Diffusion coefficient of a generalized exclusion process with up to 2 particles a site

Each site of an infinite chain holds 0 to 2 particles. Strings of adjacent sites change at these rates:
10 ⇌ 01: 2 both ways
11 ⇌ 02: 1 both ways
20 ⇌ 11: 1 both ways
21 ⇌ 12: 1 both ways
In equilibrium the sites are independent, and 0, 1, 2 have probabilities 1/3, 1/3, 1/3. Particles are conserved, so there is no gap: if nothing else is conserved, hydrodynamics predicts that a wave of small wave number k relaxes at the rate Dk². Bound the Green–Kubo coefficient D.

Bounds are rounded outwards (lower ones down, upper ones up). Percentages come from the printed bounds, and the one after “at least” is rounded down.

The density is 1, and the particle number's variance per site is χ = 2/3. By the Varadhan–Spohn formula, Dχ is the infimum of ΣPc(d + δG)². The sum is over the forward moves, of probability P, rate c and particle displacement d, and δG is the change in any weighted count G of local patterns. G = 0 gives Dχ ≤ (1/9)(2) + (1/9) + (1/9) + (1/9) = 5/9, so D ≤ 5/6.

Upper bounds. Let N count a pattern, with * for any site. Scaling one count optimally removes b²/A, where b = ΣPc·d·δG and A = ΣPc·δG². For G = N(12) − N(21), the flux Pc splits by (d, δG) as (1, −1): 8/81, (1, 0): 20/81, (1, 1): 14/81, (1, 2): 1/27. The distinct gains from a pattern of up to 3 sites that contains no 0, alone or less its mirror image:
G | b | A | D ≤
N(12) | 2/27 | 2/9 | 0.7963
N(112) | 2/81 | 38/243 | 0.8275
N(122) | 2/81 | 22/243 | 0.8233
N(12) − N(21) | 4/27 | 34/81 | 0.7550
N(112) − N(211) | 4/81 | 142/729 | 0.8146
N(122) − N(221) | 4/81 | 106/729 | 0.8082
Together, N(12) − N(21) and N(1*2) − N(2*1) have A = [[34,−8], [−8,40]]/81 and b = (4/27, 0). The weights −A⁻¹b = (−10/27, −2/27) remove b·A⁻¹b, and give D ≤ 0.7511.

Lower bounds. Take other reversible rates a, of either sign, on the same moves, such that forward minus backward rates in a window equal h(window less its last site) − h(window less its first). Then ΣPa·δG = 0 for every G, and Cauchy–Schwarz gives Dχ ≥ (ΣPad)²/Σ(Pa²/c).
With each rule padded to 2 sites, take a = 2 for 10→01, 3 for 11→02, 3 for 20→11, 1 for 21→12. Then h = 2[1] + 3[2], where brackets test a pattern. So Dχ ≥ (1)²/(7/3), and D ≥ 9/14.
With each rule padded to 4 sites, take a = 13 for 0100→0010, 16 for 0101→0011, 10 for 0102→0012, 16 for 1100→1010, 19 for 1101→1011, 13 for 1102→1012, 10 for 2100→2010, 13 for 2101→2011, 7 for 2102→2012, 11 for 0110→0020, 13 for 0111→0021, 15 for 0112→0022, 8 for 1110→1020, 10 for 1111→1021, 12 for 1112→1022, 6 for 2110→2020, 8 for 2111→2021, 10 for 2112→2022, 11 for 0200→0110, 8 for 0201→0111, 6 for 0202→0112, 13 for 1200→1110, 10 for 1201→1111, 8 for 1202→1112, 15 for 2200→2110, 12 for 2201→2111, 10 for 2202→2112, 3 for 0210→0120, 6 for 0211→0121, 5 for 0212→0122, 6 for 1210→1120, 9 for 1211→1121, 8 for 1212→1122, 5 for 2210→2120, 8 for 2211→2121, 7 for 2212→2122. Then h = 13[*1*] + 3[*11] − 3[*12] + 11[*2*] + 2[*21] + 4[*22] − 3[1*1] + 3[1*2] + 3[11*] − 5[111] − 9[112] + 2[12*] + 4[121] − 5[122] + 3[2*1] + 5[2*2] − 3[21*] − 9[211] − 4[212] + 4[22*] − 5[221] − 9[222]. So Dχ ≥ (40/9)²/(6499/162), and D ≥ 0.7385.

Optimizing over all patterns, or all such rates, within a window:
sites | independent choices of a | D ≥ | D ≤ | seconds
2 | 2 | 0.6428 | 0.7550 | <0.01
3 | 2 | 0.6428 | 0.7500 | 0.01
4 | 8 | 0.7391 | 0.7494 | 0.1
5 | 16 | 0.7413 | 0.7493 | 0.7
6 | 54 | 0.7479 | – | 0.5

So 0.7479 ≤ D ≤ 0.7493, a width of 0.19% of the upper bound. The uncorrelated estimate G = 0 is too high by at least 11%. With the same rates at other densities (a on 5 sites, G on 4):
density | bound from G = 0 | D ≥ | D ≤
11/91 | 1.534 | 1.518 | 1.521
5/13 | 1.137 | 1.076 | 1.084
21/13 | 0.7728 | 0.7261 | 0.7283
171/91 | 0.8560 | 0.8450 | 0.8454